Bounding an observable with 2-RDM conditions: 6 electrons in 5 orbitals of propadienone with its C1–C2 bond stretched to 2.05 Å

Propadienone (C₃H₂O, SMILES C=C=C=O, with its heavy atoms numbered from the left), with its C1–C2 bond stretched from 1.31 to 2.05 Å. It lies in the xy plane. Bond lengths in Å: C2–C3 1.27. We keep 6 electrons in 5 delocalized RHF/6-31G* orbitals, named by their main parts, and freeze the other 22. Filled in the mean field: 1 = p(O) − σ(C1–C2), 2 = p(O) + σ(C1–C2), 3 = πz(C1–C2–C3). Empty: 4 = πz*(C1–C2), 5 = σ*(C1–C2).

H = Σ h_pq E_pq + ½ Σ (pq|rs)(E_pq E_rs − δ_qr E_ps), where E_pq = a_p†a_q + b_p†b_q, and a and b annihilate up and down electrons. Our bounds are for this finite model, defined by these rounded integrals, with h_pq = h_qp, (pq|rs) = (qp|rs) = (rs|pq) and all others zero. All energies are in millihartree.
h11 = −2154, h22 = −2038, h33 = −1881, h44 = −1705, h55 = −1809, h12 = 49, h15 = −135, h25 = 74, h34 = 142
(11|11) = 398, (11|22) = 344, (11|33) = 334, (11|44) = 342, (11|55) = 434, (22|22) = 484, (22|33) = 257, (22|44) = 238, (22|55) = 272, (33|33) = 373, (33|44) = 355, (33|55) = 388, (44|44) = 445, (44|55) = 441, (55|55) = 573
(12|12) = 172, (13|13) = 22, (14|14) = 15, (15|15) = 117, (23|23) = 8, (24|24) = 7, (25|25) = 48, (34|34) = 127, (35|35) = 19, (45|45) = 30
(11|12) = −53, (11|15) = 19, (11|25) = −7, (11|34) = −16, (22|12) = 124, (22|15) = 12, (22|25) = −22, (22|34) = −30, (33|12) = −66, (33|15) = 39, (33|25) = −18, (33|34) = −49, (44|12) = −105, (44|15) = −33, (44|25) = 31, (44|34) = 54, (55|12) = −160, (55|15) = 13, (55|25) = 7, (55|34) = 6
(12|15) = 6, (12|25) = −19, (12|34) = −27, (13|23) = −12, (13|24) = −2, (13|35) = 7, (13|45) = −23, (14|23) = −1, (14|24) = −8, (14|35) = −16, (14|45) = −5, (15|25) = −73, (15|34) = −93, (23|24) = 1, (23|35) = −3, (23|45) = 14, (24|35) = 9, (24|45) = 5, (25|34) = 60, (35|45) = −2

We want two-sided bounds on A = s5, the probability that σ*(C1–C2) is singly occupied, in the lowest singlet. Which conditions matter for it? The variational 2-RDM (two-electron reduced density matrix) lower bound, or bootstrap, is a semidefinite program. Its unknowns are the one- and two-body moments (expectation values), and it minimizes ⟨H⟩ under conditions that the true state meets. The moments that it finds, the minimizer, need not be those of any state. They can be taken real, and averaged over spin rotations and the changes of orbitals' signs that leave H unchanged. We start with the sum rules ⟨N⟩ = 6, ⟨E_pq N⟩ = 6⟨E_pq⟩ and ⟨S²⟩ = 0, and with ⟨O†O⟩ ≥ 0 for every O that removes two electrons (the P condition), adds two (Q) or moves one (G). To bound A, we minimize ⟨A⟩ or ⟨−A⟩ instead, with the ceiling ⟨H⟩ ≤ −7656.46, which is just above the energy of the trial state. At each step we try further conditions, going on to larger ones, up to a limit, if none gains much. We shortlist them by their results, and from that list keep the cheapest that narrows the range at least two thirds as much as the best. Tables also give the gain in the energy bound.

For orbital 1, say, α1 = a1†a1, β1 = b1†b1, α1′ = 1 − α1, n1 = E11, m1 = 2 − n1, S1 is its spin, and z1, s1 and d1 project on zero, single and double occupation. A configuration lists the number of electrons in each orbital. We compare with a trial state, here the lowest singlet eigenvector, at −7656.466. Its main configurations, with their weights rounded down, are 22200 83.1%, 22020 7.4%, 22110 2.8%, 12111 2.4%, 21111 1.1%, 02202 0.95%. Numbers are computed in floating point unless they are called proved. Proved bounds are rounded outwards. Unproved energies and gains can be off by 1 in their last digit, as we round them so that they add up. Working uses the printed numbers, an expectation value given without working uses the unrounded moments, and a 0 may be a small number rounded.

The trial state has ⟨A⟩ = 0.0401. Adding λA to H, made Hermitian, would change its energy by λ⟨A⟩ − ½χλ² to second order, with χ = 0.118 per hartree. So actual states with a small extra energy g can shift ⟨A⟩ by about √(2χg). P, Q and G bound the energy by −7661.742, which is g = 5.282 below the ceiling, and that suggests a range of ±0.0353. Diagonalizing H + λA for all λ shows that actual singlet states within that g shift it by −0.0274 and +0.0434 at most.

Step 1. The range is 0.0043 to 0.0919, a width of 0.0876. We always look at the end that is further from the trial state's value. Here that is the upper end, the minimizer of ⟨−A⟩. We show a few of the moments, rounded, in units of 10⁻⁴. We mostly pick ones that differ a lot from the trial state's, or that A or a test below depends on.
moment | meaning | trial state | minimizer
n5 | electrons in σ*(C1–C2) | 894 | 1405
s5 | σ*(C1–C2) singly occupied | 401 | 919
z3 | πz(C1–C2–C3) empty | 809 | 783
m3n4 | holes in πz(C1–C2–C3) times electrons in πz*(C1–C2) | 3862 | 4181
S4·S5 | spin correlation of πz*(C1–C2) and σ*(C1–C2) | −210 | −451
E51 | an electron from orbital 1 to σ*(C1–C2) | 859 | 1197
E51E43 | electrons from orbital 1 to σ*(C1–C2) and from πz(C1–C2–C3) to πz*(C1–C2) | 2292 | 3500
Against the trial state, the minimizer changes the terms of H that move no electrons by +32.86. Among the others, it saves most on moving two electrons from orbital 1 and πz(C1–C2–C3) to πz*(C1–C2) and σ*(C1–C2) (−22.83), then two electrons from orbital 2 and πz(C1–C2–C3) to πz*(C1–C2) and σ*(C1–C2) (−9.98).

In the first two steps we search separately for broken equations ⟨[H, E_pq]⟩ = 0, and may reserve a numbered test for one of them, even if other kinds of test promise more. To find the other numbered tests, we scan thousands of simple inequalities at the minimizer, and pick a few that it breaks, favouring short ones with a large estimated gain.

(1) An eigenstate's energy doesn't change to first order when σ*(C1–C2) is rotated into orbital 1, so ⟨[H, E15]⟩ = 0. We write out the commutator's largest terms, with the moments as plain numbers, and add the others last.
⟨[H, E15]⟩ = ⟨−706 E51 + 333 E43 + 71 m3 + 61 n4 − 22 E51E43 − 99 E51n4 − 27 E52E43 + …⟩ = −706(0.1197) + 333(0.1693) + 71(0.2641) + 61(0.2556) − 22(0.35) − 99(0.0683) − 27(−0.2399) + (−24.4) ≈ −26.17, which is impossible.

(2) X = m3 − n4, or 2 less the electrons in πz(C1–C2–C3) and πz*(C1–C2), takes integer values, so X² ≥ X.
⟨X⟩ = ⟨m3 − n4⟩ = 2641 − 2556 = 85
⟨X²⟩ = ⟨m3 + n4 + 2 z3 + 2 d4 − 2 m3n4⟩ = 2641 + 2556 + 2(783) + 2(800) − 2(4181) = 1
⟨½X(X − 1)⟩ = ½(1) − ½(85) = −42, which is impossible. The trial state gives 18.5.

(3) X = α3′ + β3′ − α4 takes integer values, so X(X − 1) ≥ 0.
⟨½X(X − 1)⟩ = ⟨α4 + α3′β3′ − α3′α4 − β3′α4⟩ = 1278 + 783 − 1201 − 890 = −30, which is impossible. The trial state gives 9.1.

Erdahl's T2 condition is ⟨O†O + OO†⟩ ≥ 0 for any sum O of products of a creator followed by two annihilators. The three-body terms cancel. T2′ extends T2 by letting each of its two squares add its own single annihilators, on any of the same orbitals, to O. Three sets in braces give the orbitals for each of O's three factors. We can ask that a few orbitals have a positive reduced density matrix, with only the electron numbers and spins that the other orbitals can complete. Its higher moments are new unknowns, shared with any other condition on those orbitals. The Brillouin conditions are ⟨[H, E_pq]⟩ = 0, which holds in any eigenstate.
A condition's cost is its number of Lagrange multipliers: one for an equation or inequality, and r(r + 1)/2 for each spin block with r rows, which makes 1000 for P, Q and G.
To search for good orbitals for a type of condition, we estimate the gains of many choices for the end that we look at, solve with up to three of the most promising, and list the best for that end. Other candidates may just take the orbitals of a numbered test. In all we solve with 11 conditions, and list 8.
condition | cost | energy gain | least ⟨A⟩ | greatest ⟨A⟩ | width
(3) alone | 1 | 0.002 | 0.0045 | 0.0908 | 0.0863
(1) alone | 1 | 0.000 | 0.0063 | 0.0898 | 0.0835
(2) for every choice of orbitals | 10 | 0.000 | 0.0044 | 0.0906 | 0.0862
Brillouin conditions | 10 | 0.000 | 0.0084 | 0.0884 | 0.0800
density matrix of {3,4} | 15 | 0.002 | 0.0045 | 0.0904 | 0.0859
T2 on {1,5}†{3}{3,4} | 24 | 0.803 | 0.0074 | 0.0873 | 0.0799
density matrix of {3,4,5} | 91 | 1.484 | 0.0094 | 0.0803 | 0.0709
T2′ on {1,5}†{3}{3,4} | 108 | 0.907 | 0.0075 | 0.0871 | 0.0796
The Brillouin conditions close 0% of the energy gap, and 9% of the range. We keep the density matrix of {3,4,5}.

Step 2. We look at the upper end, the minimizer of ⟨−A⟩.
moment | meaning | trial state | minimizer
n5 | electrons in σ*(C1–C2) | 894 | 1287
s5 | σ*(C1–C2) singly occupied | 401 | 803
m3n4 | holes in πz(C1–C2–C3) times electrons in πz*(C1–C2) | 3862 | 3977
S4·S5 | spin correlation of πz*(C1–C2) and σ*(C1–C2) | −210 | −381
E51E43 | electrons from orbital 1 to σ*(C1–C2) and from πz(C1–C2–C3) to πz*(C1–C2) | 2292 | 3404

T1 is like T2, but for products of three annihilators.
(4) This tests the amplitude for moving two electrons from πz(C1–C2–C3) and πz*(C1–C2) to orbital 1 and σ*(C1–C2) with the T1 operators u = a3a4b4, v = b1a4a5 and w = a1b1a4, writing (u,v) for ⟨u†v + vu†⟩.
(u,u) = ⟨α3α4β4 + α3′α4′β4′⟩ = ⟨α3′ − α3′α4 − α3′β4 + α4β4⟩ = 1240 − 1148 − 840 + 764 = 16
(v,v) = ⟨β1α4α5 + β1′α4′α5′⟩ = ⟨β1′ − β1′α4 − β1′α5 + α4α5⟩ = 438 − 190 − 219 + 102 = 131
(w,w) = ⟨α1β1α4 + α1′β1′α4′⟩ = ⟨α4 + α1′β1′ − α1′α4 − β1′α4⟩ = 1239 + 115 − 131 − 190 = 1033
(u,v) = ⟨−a5†b1†b4a3⟩ = −68
(u,w) = ⟨−a3†b4†b1a1⟩ = −17
(v,w) = ⟨−a5†a1β1′ + a5†a1α4⟩ = −(−63) + 128 = 191
For O = 11u + 6v − w, (O,O) = 121(16) + 36(131) + 1033 + 132(−68) − 22(−17) − 12(191) = −3209, which is impossible. The trial state gives 1301.

Braces limit O to some orbitals. Doublet or quartet limits O to that spin.
We solve with 24 conditions, and list 10. From a long list like this one we also drop some at random, but never the best of all for that end.
condition | cost | energy gain | least ⟨A⟩ | greatest ⟨A⟩ | width
(4) alone | 1 | 0.158 | 0.0095 | 0.0795 | 0.0700
Brillouin conditions | 10 | 0.000 | 0.0131 | 0.0767 | 0.0636
quartet T1 | 55 | 0.000 | 0.0094 | 0.0803 | 0.0709
(4) for every choice of orbitals | 120 | 0.158 | 0.0095 | 0.0795 | 0.0700
density matrices of {1,2,3}, {1,2,4} and {1,2,5} | 273 | 0.003 | 0.0094 | 0.0803 | 0.0709
quartet T2 on {1,3,4,5} | 300 | 0.807 | 0.0176 | 0.0759 | 0.0583
T2 on {3,4}†{3,4}{1,2,5} | 378 | 0.768 | 0.0184 | 0.0762 | 0.0578
T2′ on {1,2,5} | 606 | 0.000 | 0.0094 | 0.0803 | 0.0709
all of T1 | 875 | 1.410 | 0.0225 | 0.0730 | 0.0505
T2′ on {1,2,3,5}†{4,5}{3,4,5} | 981 | 1.456 | 0.0213 | 0.0740 | 0.0527
We keep all of T1.

Step 3. We look at the upper end, the minimizer of ⟨−A⟩.
moment | meaning | trial state | minimizer
n5 | electrons in σ*(C1–C2) | 894 | 1221
s5 | σ*(C1–C2) singly occupied | 401 | 730
S4·S5 | spin correlation of πz*(C1–C2) and σ*(C1–C2) | −210 | −358
E51E43 | electrons from orbital 1 to σ*(C1–C2) and from πz(C1–C2–C3) to πz*(C1–C2) | 2292 | 3138
E52E43 | electrons from orbital 2 to σ*(C1–C2) and from πz(C1–C2–C3) to πz*(C1–C2) | −1585 | −2194

The stability condition is ⟨[O†, [H, O]]⟩ ≥ 0 for every combination O of the E_pq, which keeps N and S and so can't lower the energy.
We solve with 15 conditions, and list 9.
condition | cost | energy gain | least ⟨A⟩ | greatest ⟨A⟩ | width
Brillouin conditions | 10 | 0.000 | 0.0256 | 0.0699 | 0.0443
quartet T2 on {1,2,3} | 45 | 0.000 | 0.0225 | 0.0730 | 0.0505
quartet T1 | 55 | 0.000 | 0.0225 | 0.0730 | 0.0505
T1 on {1,2,3,4} | 220 | 0.000 | 0.0225 | 0.0730 | 0.0505
density matrices of {1,2,3}, {1,2,4} and {1,2,5} | 273 | 0.000 | 0.0225 | 0.0730 | 0.0505
stability condition | 325 | 0.000 | 0.0225 | 0.0730 | 0.0505
density matrices of {1,2,3}, {1,2,4}, {1,2,5} and {1,3,4} | 364 | 0.000 | 0.0225 | 0.0730 | 0.0505
density matrix of {1,3,4,5} | 475 | 0.622 | 0.0246 | 0.0667 | 0.0421
T2′ on {1,2,3,4,5}†{4,5}{3,4,5} | 1395 | 0.670 | 0.0238 | 0.0673 | 0.0435
We keep the Brillouin conditions.

Step 4. We look at the upper end, the minimizer of ⟨−A⟩.
moment | meaning | trial state | minimizer
n5 | electrons in σ*(C1–C2) | 894 | 1199
s5 | σ*(C1–C2) singly occupied | 401 | 699
S4·S5 | spin correlation of πz*(C1–C2) and σ*(C1–C2) | −210 | −378
E51E43 | electrons from orbital 1 to σ*(C1–C2) and from πz(C1–C2–C3) to πz*(C1–C2) | 2292 | 3146
E52E43 | electrons from orbital 2 to σ*(C1–C2) and from πz(C1–C2–C3) to πz*(C1–C2) | −1585 | −2201

We solve with 14 conditions, and list 8.
condition | cost | energy gain | least ⟨A⟩ | greatest ⟨A⟩ | width
quartet T2 on {1,2,3} | 45 | 0.000 | 0.0256 | 0.0699 | 0.0443
density matrices of {1,2,3}, {1,2,4} and {1,2,5} | 273 | 0.000 | 0.0256 | 0.0699 | 0.0443
quartet T2 on {1,2,3,4} | 300 | 0.000 | 0.0256 | 0.0699 | 0.0443
stability condition | 325 | 0.000 | 0.0256 | 0.0699 | 0.0443
density matrices of {1,2,3}, {1,2,4}, {1,2,5} and {1,3,4} | 364 | 0.000 | 0.0256 | 0.0699 | 0.0443
density matrix of {1,2,4,5} | 475 | 0.021 | 0.0257 | 0.0693 | 0.0436
T2′ on {2,3,4,5}†{1,4,5}{1,2,3,4,5} | 5131 | 0.825 | 0.0273 | 0.0637 | 0.0364
all of T2 | 9150 | 1.424 | 0.0293 | 0.0583 | 0.0290
We keep all of T2.

In one more step we solve with 12 conditions, but find none that narrows the range, so we stop.

For comparison, we add whole conditions to P, Q and G in place of ours.
condition | cost | energy gap | width | width with the Brillouin conditions too
all of T1 | 875 | 2.451 | 0.0513 | 0.0453
all of T2′ | 10455 | 0.958 | 0.0328 | 0.0290

For the conditions that we kept, the Lagrange multipliers write A and −A as constants plus terms with nonnegative expectation values (sum-of-squares certificates, too long to print). Rounding them and the trial state, checking in exact arithmetic and rounding the result outwards proves 0.0293 ≤ ⟨A⟩ ≤ 0.0583.